⁴⁵Ca in the f7/2–p3/2–p1/2–f5/2 shell model with pairing and quadrupole forces, spin 1/2

⁴⁵Ca is modelled as five neutrons outside an inert ⁴⁰Ca core, in the finite basis of the orbits 0f7/2, 1p3/2, 1p1/2 and 0f5/2 at ε = 0, 2.1, 4 and 6.5 MeV. They interact only through pairing of time-reversed states, with G = 0.4 MeV (so that a J = 0 pair in one orbit gains (j + ½)G), and the force −0.06 MeV·(r₁r₂/b²)² P₂(cos θ₁₂) between distinct nucleons, for oscillator orbitals of length b. Bound E, the lowest of the 107 levels with spin I = 1/2.

Bounds are rounded outwards (lower ones down, upper ones up). Gaps come from the printed numbers, and each set of other percentages is rounded to sum to 100%, counting any unlisted rest.

Some diagonal elements of the interaction V, in MeV:
f7/2–f7/2, J = 0, 2, 4, 6: −1.89, −0.14, 0.10, 0.10
f7/2–p3/2, J = 2…5: −0.18, 0.09, 0.06, 0.14
f7/2–p1/2, J = 3, 4: 0, 0
p3/2–p3/2, J = 0, 2: −1.04, 0.15
p3/2–p1/2, J = 1, 2: 0.24, 0.05
p1/2–p1/2, J = 0: −0.40
Between J = 0 pairs in f7/2, p3/2, p1/2, f5/2, V ≈ [−1.89, −1.44, −0.80, −1.43; −1.44, −1.04, −0.91, −1.04; −0.80, −0.91, −0.40, −0.98; −1.43, −1.04, −0.98, −1.48].

Average over all determinants of (f7/2)⁵. Pair counts times means of the unrounded V are 10·(−0.016) for f7/2–f7/2. With Σε = 0, this centroid, taken without regard to spin, is −0.16.

H is the sum over 10 pairs of V + (ε₁ + ε₂)/4, whose lowest eigenvalues are at least −3.652 (J = 0), −0.210 (J = 2), −0.030 (J = 4) and 0.090 (J = 6). So E ≥ 10·(−3.652) ≥ −36.52. By Sasaki's bound one pair state holds at most (5 − 1)/2 = 2 pairs, so filling the multiplets gives E ≥ 2·(−3.652) + 8·(−0.210) ≥ −8.99.

Minimizing ⟨H⟩ over two-body density matrices that obey necessary conditions gives a lower bound. Coupled to good angular momentum, the matrix has 94 entries, with ⟨I²⟩ = 3/4. D, Q and G require ⟨O†O⟩ ≥ 0 for O = aa, a†a† and a†a, and T1 and T2 require ⟨O†O + OO†⟩ ≥ 0 for a†a†a† and a†a†a, in blocks labelled by the rank of O. Where a row's optimum clearly violates a block not yet imposed, one is named.
conditions | blocks, largest size | E ≥ | gap | violated eigenvalue | time
D | 7, 8 | −19.74 | 426% | G(1): −0.81 | 40 ms
DQ | 14, 8 | −19.74 | 426% | G(1): −0.81 | 50 ms
DG | 15, 13 | −4.34 | 97% | T2(11/2): −0.065 | 90 ms
DQG | 22, 13 | −4.34 | 97% | T2(11/2): −0.065 | 0.1 s
+T1 | 31, 28 | −4.29 | 96% | T2(3/2): −0.037 | 0.3 s
+T2 | 41, 89 | −4.07 | 91% | – | 3 s
From above, diagonalization (1,651 states, 0.4 s) gives 0.18. So −4.07 ≤ E ≤ 0.18 MeV, with the lower bound from the +T2 row, whose own certificate isn't printed. Gaps to that upper bound are shares of 4.68 MeV, the depth of V's lowest eigenvalue.

In the trial state, the DQG certificate's squares make up its gap of 4.52 MeV (G 95%, D 5%). Of its 8 G blocks, these matter most. Listed, from unrounded values, are the lowest eigenvalue at the DQ optimum, the MeV lost if the block is dropped, its squares' value in the trial state, and the main transitions in its leading square.
block | eigenvalue | loss | value | transitions
(5) | −0.44 | 0.52 | 0.18 | 81% f5/2→f5/2, 13% f7/2→f7/2, 6% f5/2→f7/2
(3) | −0.81 | 0.36 | 1.68 | 47% f5/2→p1/2, 20% f5/2→p3/2, 17% p1/2→f5/2
(1) | −0.81 | 0.14 | 1.07 | 53% f5/2→p3/2, 17% f5/2→f7/2, 16% p1/2→p1/2
(4) | −0.44 | 0.090 | 0.58 | 31% f5/2→p3/2, 25% p3/2→f7/2, 24% p1/2→f7/2
(2) | −0.71 | 0.085 | 0.75 | 63% f5/2→f7/2, 22% p3/2→f7/2, 7% p1/2→p3/2

The orbits' occupations (uncertified), and the number of pairs in the fullest J = 0 state:
optimum | f7/2 | p3/2 | p1/2 | f5/2 | pairs
DQ | 3.12 | 1.08 | 0.41 | 0.39 | 5.92
DQG | 4.30 | 0.54 | 0.08 | 0.08 | 1.74
+T1 | 4.32 | 0.50 | 0.09 | 0.09 | 1.75
+T2 | 4.42 | 0.43 | 0.07 | 0.08 | 1.71
diagonalization | 3.71 | 0.37 | 0.86 | 0.06 | 1.41

The lowest level of each of these spins, with the same H, has these two lower bounds and upper bound:
I | DQG | +T2 | E ≤
1/2 | −4.34 | −4.07 | 0.18
3/2 | −4.25 | −3.91 | −1.16
5/2 | −4.09 | −3.62 | −0.71
7/2 | −3.87 | −3.21 | −2.45
9/2 | −3.58 | −2.68 | −0.30
11/2 | −3.22 | −2.02 | −0.34
13/2 | −2.74 | −1.22 | 1.45
These figures can't order I = 1/2, 3/2, 5/2 or 9/2 against I = 7/2. Above the I = 7/2 level, I = 11/2 lies at 0.43 to 2.87 and I = 13/2 lies at 1.23 to 4.66 MeV.